A strict-correlation bound on the ground state of three electrons hopping on 6 sites of a face-centred cubic lattice

A finite lattice model has three spin-polarized electrons, at most one per site. With coordinates in units of 1/√2, the sites are A (2,1,0), B (0,0,1), C (2,0,1), D (1,1,1), E (1,0,2), F (0,1,2). The softened Coulomb pair energy 120/(r + 2) is rounded to w = 40, 35, 32, 30 at squared distances r² = 1, 2, 3, 4. An attraction −w to each of C, D and E (−60 on the site itself) gives the rounded site energies v = A −112, B −115, C −140, D −140, E −140, F −112. With n_i counting the particles on site i, the Hamiltonian is Ĥ = T + Σ v_i n_i + W, where W is the total repulsion and T hops with amplitude −t = −5 along the bonds AC, AD, BD, BE, BF, CD, CE, DE, DF, EF. E₀ is its lowest eigenvalue.

Bounds are rounded outwards (lower ones down, upper ones up). Gaps come from the printed numbers.

The pair energies are
   B  C  D  E  F
A 32 40 40 32 30
B    35 40 40 40
C       40 40 32
D          40 40
E             40

Upper bounds. Without hopping, the best configuration (list of occupied sites) is CDE, with repulsion 40 + 40 + 40 = 120 and site energy −420, so E₀ ≤ −300. A trial vector from diagonalizing 20 states gives E₀ ≤ −306.432, with ⟨n⟩ = A 0.08, B 0.09, C 0.95, D 0.89, E 0.91, F 0.09 (rounding makes them total 3.01). Gaps are relative to the 6.432 that hopping gains.

Lower bounds. For any potential u, Ĥ = (T + Σ (v_i + u_i) n_i) + (W − Σ u_i n_i). The first part describes free fermions, and is at least the sum of its lowest filled levels, which are rounded down here. The second is classical, and is at least its minimum over the 20 configurations.
1. Take u = 0. The filled levels sum to −152.845 − 136.855 − 135.386 = −425.086. The classical minimum is 102, at ABF (tied with ACF and AEF). So E₀ ≥ −323.086 (gap 259%).
2. Take u = −v, which leaves bare hopping. The filled levels sum to −17.673 − 5.414 + 2.035 = −21.052. The classical minimum is 120 − 420 = −300, at CDE. So E₀ ≥ −321.052 (gap 227%).
3. Take the mean field of the trial occupations, Σ_{j≠i} w_ij ⟨n_j⟩, rounded and shifted: u = (27, 30, 0, 4, 2, 27). The filled levels sum to −149.688 − 134.998 − 132.062 = −416.748. The classical minimum is 102 − 84 = 18, at ABF. So E₀ ≥ −398.748 (gap 1435%).
4. Maximize over u, which is Kohn–Sham theory with the strictly correlated functional, and round: u = (0, 5, 11, 10, 10, 2). The filled levels sum to −143.287 − 127.105 − 125.439 = −395.831. The classical minimum is 104 − 15 = 89, at ABE (tied with ACF, BCD, BCE, BCF, CDE, CDF and CEF). So E₀ ≥ −306.831 (gap 6.2%).

Before u is rounded, mixtures of the free ground states and of the classical minima share one density, A 0.10, B 0.10, C 0.92, D 0.88, E 0.90, F 0.10 (uncertified). The determinant of the filled levels is itself a trial state, with energy at most −306.3. The gap of 0.399 has two sources: the trial vector lies 0.084 above step 4's sum of levels and 0.315 above its classical minimum. Eight of the vector's likeliest configurations are
configuration | repulsion W | Σu | W − Σu above its minimum | probability
CDE | 40 + 40 + 40 = 120 | 31 | 0 | 0.757
BCD | 35 + 40 + 40 = 115 | 26 | 0 | 0.039
CDF | 40 + 32 + 40 = 112 | 23 | 0 | 0.039
BCE | 35 + 40 + 40 = 115 | 26 | 0 | 0.036
CEF | 40 + 32 + 40 = 112 | 23 | 0 | 0.036
ADE | 40 + 32 + 40 = 112 | 20 | 3 | 0.032
ACE | 40 + 32 + 40 = 112 | 21 | 2 | 0.027
BDE | 40 + 40 + 40 = 120 | 25 | 6 | 0.0071

Changing the hopping, with u optimized anew and each gap relative to that hopping's gain:
t | E₀ ≥, with u = 0 | E₀ ≥, best u | E₀ ≤ | gap
1 | −318.3 | −300.3070 | −300.2935 | 4.6%
2 | −318.9 | −301.195 | −301.140 | 4.8%
5 | −323.1 | −306.831 | −306.432 | 6.2%
8 | −330.2 | −315.66 | −314.72 | 6.4%
20 | −371.5 | −361.14 | −359.28 | 3.1%
80 | −618.2 | −610.93 | −608.81 | 0.69%